Temple and Lehmann bounds for a Klapisch-type model potential in the p wave

In the continuum in three dimensions, H = −½∇² + V(r) in atomic units, with V(r) = −(1 + 10e^(−4r) + 10r e^(−2r))/r. Bound the lowest level E with ℓ = 1, using N-term polynomials in r times r² e^(−3.5r) or in r² times r² e^(−1.5r²) as reduced radial functions. Errors are relative to the binding energy.

Bounds are rounded outwards (lower ones down, upper ones up), and Temple's parameter ρ is rounded down. Errors and the gap come from the printed numbers.

Temple's bound, E ≥ ⟨H⟩ − σ²/(ρ − ⟨H⟩) with σ² = ⟨H²⟩ − ⟨H⟩², follows from (H − E)(H − ρ) ≥ 0. It needs a ρ above ⟨H⟩ and no higher than the rest of this sector's spectrum. Interval arithmetic shows V + 1/r² ≥ −0.228 − 0.096768/sinh²(1.2r) − 8.241408 sech²(1.2r). That Pöschl–Teller potential, a constant plus ½[α²s(s − 1)/sinh²(αr) − α²b(b + 1) sech²(αr)] with α = 1.2, s = 0.84 and b = 2.92, adds ½[−α²(b − s − 2n)²] to that constant for n nodes. It therefore has its second level at −0.228 + ½[−(1.2·0.08)²] ≈ −0.233, so take ρ = −0.24. For reference, node counting gives −1.4380126 < E < −1.4380125. The tables give the N-term Ritz upper bound, that state's variance and Temple bound, and Lehmann's lower bound. Brackets give errors from the middle of the node count's interval.

For u = r² e^(−3.5r), Hu/u = 6/r − 6.125 − 10e^(−2r) − 10e^(−4r)/r. ⟨1/r⟩ = 7/4 = 1.75, ⟨e^(−2r)⟩ = 16807/59049 ≈ 0.2846280 and ⟨e^(−4r)/r⟩ = 16807/58564 ≈ 0.2869852, so ⟨H⟩ ≈ −1.341132. The square is 36/r² − 73.5/r + 37.515625 − 120e^(−2r)/r + 122.5e^(−2r) − 120e^(−4r)/r² + 122.5e^(−4r)/r + 100e^(−4r) + 200e^(−6r)/r + 100e^(−8r)/r², so ⟨H²⟩ ≈ 147.000000 − 128.625000 + 37.515625 − 76.849566 + 34.866933 − 126.273479 + 35.155684 + 10.435825 + 29.422989 + 41.498765 ≈ 4.14778 and σ² ≈ 2.3491. Temple subtracts 2.3491/1.1011 ≈ 2.133.
With u normalized and ru added, the matrices of 1, H and H² are S ≈ [[1, 0.714286], [0.714286, 0.612245]], H ≈ [[−1.34113, −0.999849], [−0.999849, −0.492819]] and G ≈ [[4.14778, 3.55161], [3.55161, 4.42668]]. From the unrounded entries, Ritz's equation is λ² − 1.12147λ − 3.31988 ≈ 0. Lehmann's bound, the best Temple bound in the span, is the root below ρ of det(G − ρH − λ(H − ρS)), here λ² − 1.90085λ − 18.0622 ≈ 0.
N | Ritz | its σ² | its Temple bound | Lehmann
1 | −1.341 (6.7%) | 2.35 | −3.48 (142%) | −3.48 (142%)
2 | −1.345 (6.5%) | 2.48 | −3.59 (150%) | −3.41 (137%)
3 | −1.4319 (0.43%) | 0.508 | −1.86 (29%) | −1.69 (18%)
4 | −1.4330 (0.35%) | 0.369 | −1.75 (22%) | −1.58 (9.9%)
6 | −1.43765 (0.025%) | 0.0500 | −1.480 (2.9%) | −1.453 (1.0%)
8 | −1.437979 (0.0023%) | 0.00708 | −1.4439 (0.41%) | −1.4398 (0.12%)
At N = 8 (70 ms), the Ritz state's innermost 1% of probability carries 84% of σ², and its outermost 1% carries 1%. The node count's ρ = −0.13 would take Lehmann's bound to −1.4395 (0.10%).

For u = r² e^(−1.5r²), Hu/u = −1/r + 7.5 − 4.5r² − 10e^(−2r) − 10e^(−4r)/r. ⟨1/r⟩ = 4√3/(3√π) ≈ 1.302940, ⟨r²⟩ = 5/6 ≈ 0.8333333, ⟨e^(−2r)⟩ ≈ 0.2039534 and ⟨e^(−4r)/r⟩ ≈ 0.1030558, so ⟨H⟩ ≈ −0.623032. The square is 1/r² − 15/r + 56.25 + 9r − 67.5r² + 20.25r⁴ + 20e^(−2r)/r − 150e^(−2r) + 90r²e^(−2r) + 20e^(−4r)/r² − 150e^(−4r)/r + 100e^(−4r) + 90r e^(−4r) + 200e^(−6r)/r + 100e^(−8r)/r², so ⟨H²⟩ ≈ 2.00000 − 19.54410 + 56.25000 + 7.81764 − 56.25000 + 19.68750 + 6.48312 − 30.59300 + 10.85291 + 4.89742 − 15.45837 + 5.37317 + 2.95945 + 7.92353 + 6.02126 ≈ 8.4205 and σ² ≈ 8.032. Temple subtracts 8.032/0.3830 ≈ 20.97.
Adding r²u gives S ≈ [[1, 0.833333], [0.833333, 0.972222]], H ≈ [[−0.623032, −0.528333], [−0.528333, 0.303629]] and G ≈ [[8.42053, 3.29827], [3.29827, 6.26767]]. From the unrounded entries, Ritz's equation is λ² − 2.08246λ − 1.68590 ≈ 0. Lehmann's is λ² + 13.0638λ − 135.208 ≈ 0.
N | Ritz | its σ² | its Temple bound | Lehmann
1 | −0.623 (57%) | 8.03 | −21.6 (1400%) | −21.6 (1400%)
2 | −0.6231 (57%) | 7.959 | −21.4 (1390%) | −19.9 (1280%)
3 | −1.0119 (30%) | 7.671 | −10.95 (661%) | −7.96 (454%)
4 | −1.026 (29%) | 8.36 | −11.7 (714%) | −7.75 (439%)
6 | −1.167 (19%) | 8.91 | −10.78 (650%) | −5.81 (304%)
8 | −1.242 (14%) | 9.165 | −10.39 (623%) | −4.98 (246%)
At N = 8 (1.7 s), the Ritz state's innermost 1% of probability carries 73% of σ², and its outermost 1% carries 1%.

With ρ = −0.24, the tables give at best −1.4398 ≤ E ≤ −1.437979, a gap of 0.13%.